Building the Kantorovich potential of three electrons on 12 sites of a kagome lattice

A finite lattice model has three electrons, at most one per site. Along two unit vectors at 60°, the sites are A (3,0), B (5,0), C (0,1), D (1,1), E (2,1), F (3,1), G (4,1), H (5,1), J (1,2), K (3,2), L (1,3), M (3,3):

       A   B
  C D E F G H
     J   K
      L   M

The softened Coulomb pair energy 500/√(r² + 4) is rounded to w = 224, 189, 177, 151, 139, 125, 121, 112, 104, 100, 93 at squared distances r² = 1, 3, 4, 7, 9, 12, 13, 16, 19, 21, 25. The mean occupations are ρ = A 0.3, B 0.1, C 0.7, D 0.5, E 0.3, F 0.2, G 0.1, H 0.1, J 0.3, K 0.1, L 0.2, M 0.1. A plan is a mixture of configurations (lists of occupied sites) with these means, and V is the least mean repulsion of any plan. No quantum state with these occupations has less.

The pair energies are
    B   C   D   E   F   G   H   J   K   L   M
A 177 151 189 224 224 189 151 177 177 151 139
B     100 121 151 189 224 224 125 177 121 151
C         224 177 139 112  93 189 121 151 104
D             224 177 139 112 224 151 177 125
E                 224 177 139 224 189 189 151
F                     224 177 189 224 177 177
G                         224 151 224 151 189
H                             121 189 125 177
J                                 177 224 151
K                                     189 224
L                                         177

Given any potential u on the sites, call a configuration's repulsion minus its sum of u its net energy. If c is the lowest of the 220 net energies, averaging gives V ≥ c + Σ u_i ρ_i. Start from the potential of ρ less the one unit of charge nearest the site (its own first), rounded: u = A 329, B 238, C 311, D 372, E 377, F 332, G 277, H 224, J 363, K 303, L 315, M 253. The lowest is CEM, with c = 432 − 311 − 377 − 253 = −509, so V ≥ −509 + 983.3 = 474.3.

If every lowest configuration has at most k electrons in a set S, but ρ(S) > k, raising u on S by δ gains δ(ρ(S) − k), until a fuller configuration ties. Each step scans many sets for an S with a large gain. It lists the configurations that are lowest, then one that ties with them soonest and its present net energy.
1. S = CDF has ρ = 1.4 but gets 1 from CEM. CDF has 3 there, at 540 − 311 − 372 − 332 = −475, so δ = 34/2 = 17. Now u = (329, 238, 328, 389, 377, 349, 277, 224, 363, 303, 315, 253), c = −526, V ≥ 481.1.
2. S = AGH has ρ = 0.5 but gets none from CDF, CEM. CEH has 1 there, at 409 − 328 − 377 − 224 = −520, so δ = 6. Now u = (335, 238, 328, 389, 377, 349, 283, 230, 363, 303, 315, 253), c = −526, V ≥ 484.1.
3. S = ACDEJ has ρ = 2.1 but gets 2 from CDF, CEH, CEM. ACJ has 3 there, at 517 − 335 − 328 − 363 = −509, so δ = 17. Now u = (352, 238, 345, 406, 394, 349, 283, 230, 380, 303, 315, 253), c = −560, V ≥ 485.8.
4. S = BEFGJKL has ρ = 1.3 but gets 1 from ACJ, CDF, CEH, CEM. CFJ has 2 there, at 517 − 345 − 349 − 380 = −557, so δ = 3. Now u = (352, 241, 345, 406, 397, 352, 286, 230, 383, 306, 318, 253), c = −563, V ≥ 486.7.
5. S = ABDE has ρ = 1.2 but gets at most 1 from ACJ, CDF, CEH, CEM, CFJ. BDJ has 2 there, at 470 − 241 − 406 − 383 = −560, so δ = 3. Now u = (355, 244, 345, 409, 400, 352, 286, 230, 383, 306, 318, 253), c = −566, V ≥ 487.3.
6. S = GKL has ρ = 0.4 but gets none from ACJ, BDJ, CDF, CEH, CEM. ACL has 1 there, at 453 − 355 − 345 − 318 = −565, so δ = 1. Now u = (355, 244, 345, 409, 400, 352, 287, 230, 383, 307, 319, 253), c = −566, V ≥ 487.7.
7. S = K has ρ = 0.1 but gets none from ACJ, ACL, ADL, BDJ, CDF, CDG, CEG, CEH, CEM. CDK has 1 there, at 496 − 345 − 409 − 307 = −565, so δ = 1. Now u = (355, 244, 345, 409, 400, 352, 287, 230, 383, 308, 319, 253), c = −566, V ≥ 487.8.
8. S = FGHJKLM has ρ = 1.1 but gets 1 from ACJ, ACL, ADL, BDJ, CDF, CDG, CDK, CEG, CEH, CEK, CEM. DGJ has 2 there, at 514 − 409 − 287 − 383 = −565, so δ = 1. Now u = (355, 244, 345, 409, 400, 353, 288, 231, 384, 309, 320, 254), c = −567, V ≥ 487.9.

The lowest configurations can now be mixed into ρ, and such a plan attains the bound:
probability | configuration | repulsion | sum of u
0.2 | CDF | 224 + 139 + 177 = 540 | 1107
0.1 | ACJ | 151 + 177 + 189 = 517 | 1084
0.1 | ACL | 151 + 151 + 151 = 453 | 1020
0.1 | ADL | 189 + 151 + 177 = 517 | 1084
0.1 | BDJ | 121 + 125 + 224 = 470 | 1037
0.1 | CEG | 177 + 112 + 177 = 466 | 1033
0.1 | CEK | 177 + 121 + 189 = 487 | 1054
0.1 | CEM | 177 + 104 + 151 = 432 | 999
0.1 | DHJ | 112 + 224 + 121 = 457 | 1024
Hence V = 0.2·540 + 0.1·517 + 0.1·453 + 0.1·517 + 0.1·470 + 0.1·466 + 0.1·487 + 0.1·432 + 0.1·457 = 487.9, which is 201.57 below the mean field, Σ_{i<j} w_ij ρ_i ρ_j = 689.47. Relative to that 201.57, the gap was 6.7% initially, 1.9% after step 2, 0.60% after step 4, 0.099% after step 6 and 0.050% after step 7.

An error in the potential leaves the bound valid, at this price:
change | a lowest configuration | change in c | change in Σ u_i ρ_i | loss
u_C + 5 | ACJ | −5 | 3.5 | 1.5
u_C − 5 | ADL | 0 | −3.5 | 3.5
u_E + 5 | CEG | −5 | 1.5 | 3.5
u_E − 5 | ACJ | 0 | −1.5 | 1.5
u_L + 5 | ACL | −5 | 1 | 4
u_L − 5 | ACJ | 0 | −1 | 1
u_H + 5 | CEH | −5 | 0.5 | 4.5
u_H − 5 | ACJ | 0 | −0.5 | 0.5